Magnetization steps of spins 1/2 on a gyroelongated triangular cupola

All 15 sites have spin s = 1/2. H = Σ J Sᵢ·Sⱼ over 33 bonds:
J = 1 on the path 1–2–…–12, 1–6, 1–7, 1–8, 1–13, 2–8, 2–9, 2–13, 3–9, 3–10, 3–14, 4–10, 4–11, 4–14, 5–11, 5–12, 5–15, 6–12, 6–15, 7–12, 13–14, 13–15, 14–15
Bound the lowest energy E(S) of each total spin. With M the total Sᶻ, which M are provably the ground state's in H − hM?

Bounds on E(S) are rounded outwards (lower ones down, upper ones up). Gaps, steps and percentages come from the printed numbers.

The polarized state has E(15/2) = 33×0.25 = 8.25. A magnon Σ uᵢS⁻ᵢ lowers this by ε if εuᵢ = Σⱼ J sⱼ(uᵢ − uⱼ). Here Σⱼ J sⱼ is 2.5 on {1…6} and 2 on {7…15}, which leads to ε(ε − 1)(ε − 2)²(ε − 5/2)(ε − 3)³(ε − 7/2)(ε³ − (13/2)ε² + (49/4)ε − 6)² = 0. The largest ε is 3.5. Magnons are bosons whose hard cores and SᶻSᶻ repulsion (J > 0) only raise the energy, so E(15/2 − k) ≥ 8.25 − 3.5k, and ε is the saturation field. A mode with this ε has u = 1 on {1,3,5} and −1 on {2,4,6}, and 0 elsewhere.

For S = 3/2, split H − (1/2)M into solvable pieces and their symmetry images, whose minima add up to a lower bound. S(A) sums the spins on the sites A, and a ⊗ b → c gives the sizes of two spins and of their sum. M′ is a piece's own M:
  (1/2) S₁·S₆ − (1/2)M′ is least at 1/2 ⊗ 1/2 → 0: (1/2)×(−3/4) − (1/2)×0 = −3/8; likewise S₂·S₃ and S₄·S₅
  (1/4) S₇·S₈ − (1/4)M′ is least at 1/2 ⊗ 1/2 → 0: (1/4)×(−3/4) − (1/4)×0 = −3/16; likewise S₇·S₁₂, S₈·S₉, S₉·S₁₀, S₁₀·S₁₁ and S₁₁·S₁₂
  (1/8) S₁·S(6,8,13) is least at 1/2 ⊗ 3/2 → 1: (1/8)×(−5/4) = −5/32 [6 images]
  (1/16) S(1,2,8)² is least at spin 1/2: (1/16)×(3/4) = 3/64; likewise S(3,4,10)² and S(5,6,12)²
  (7/16) S(1,2,13)² is least at spin 1/2: (7/16)×(3/4) = 21/64; likewise S(3,4,14)² and S(5,6,15)²
  (1/8) S(1,6,7)² is least at spin 1/2: (1/8)×(3/4) = 3/32; likewise S(2,3,9)² and S(4,5,11)²
  (3/8) S(1,7,8)² is least at spin 1/2: (3/8)×(3/4) = 9/32; likewise S(2,8,9)², S(3,9,10)², S(4,10,11)², S(5,11,12)² and S(6,7,12)²
  (1/2) S(13,14,15)² − (1/2)M′ is least at spin 1/2: (1/2)×(3/4) − (1/2)×(1/2) = 1/8
Bonds in several pieces get their full J: 7/8 + 1/8 = 1 on 1–2, 1–13; 1/2 + 1/4 + 2×1/8 = 1 on 1–6; 3/4 + 1/4 = 1 on 1–7, 7–8; 3/4 + 2×1/8 = 1 on 1–8 (and bonds equivalent by symmetry). The pieces' fields total 1/2 on 1…6, 13, 14, 15; 2×1/4 = 1/2 on 7…12. Subtract the squares' s(s+1) terms, 333/32. The sum is −3×3/8 − 6×3/16 − 6×5/32 + 3×3/64 + 3×21/64 + 3×3/32 + 6×9/32 + 1/8 − 333/32 = −83/8, so at M = S, E(S) ≥ −83/8 + (1/2)S.

A moment bound minimizes ⟨H⟩ requiring only ⟨O†O⟩ ≥ 0 for spin polynomials O of a given degree, and that S² acts as S(S+1) in the moments used. From degree 2 it also uses two facts about a sector's lowest state: ⟨[H, Sᵢ·Sⱼ×Sₖ]⟩ = 0, and ⟨[O, [H, O]]⟩ ≥ 0 for O = Σ c Sᵢ·Sⱼ. At S = 3/2 the sizes are 22 (<0.1 s) and 736 (1 s) moments. Certified bounds on E(S), with the pieces retuned for each S:
S | multiplets | magnons ≥ | pieces ≥ | degree 1 ≥ | degree 2 ≥ | trial ≤
13/2 | 14 | 4.750 | 4.450 | −2.395 | 4.569 | 4.750
11/2 | 90 | 1.250 | 0.650 | −5.255 | 1.124 | 1.397
9/2 | 350 | −2.250 | −3.150 | −7.660 | −1.730 | −1.442
7/2 | 910 | −5.750 | −6.417 | −9.616 | −4.063 | −3.583
5/2 | 1638 | −9.250 | −8.862 | −11.125 | −5.882 | −5.381
3/2 | 2002 | −12.750 | −9.625 | −12.181 | −7.123 | −6.708
1/2 | 1430 | −16.250 | −9.750 | −12.772 | −7.733 | −7.290

Relative to the spectrum's width, about 8.25 + 7.29 = 15.54, the worst gaps to the trial energies are 58% for magnons (at S = 1/2), 22% for pieces (at S = 5/2), 46% for degree 1 (at S = 13/2) and 3.2% for degree 2 (at S = 5/2).

M = S is lowest wherever its trial energy − hS is below the lower bound − hS′ of every other spin S′. That proves these steps below saturation:
  M = 1/2 between h = 0 and −7.123 + 7.29 = 0.167
  M = 9/2 between h = −1.442 + 4.063 = 2.621 and 1.25 + 1.442 = 2.692
  M = 11/2 between h = 1.397 + 1.73 = 3.127 and 4.75 − 1.397 = 3.353
The widest of these, at 11/15 of the full M, spans 6.5% of the saturation field. The table leaves M = 3/2, 5/2, 7/2 and 13/2 undecided.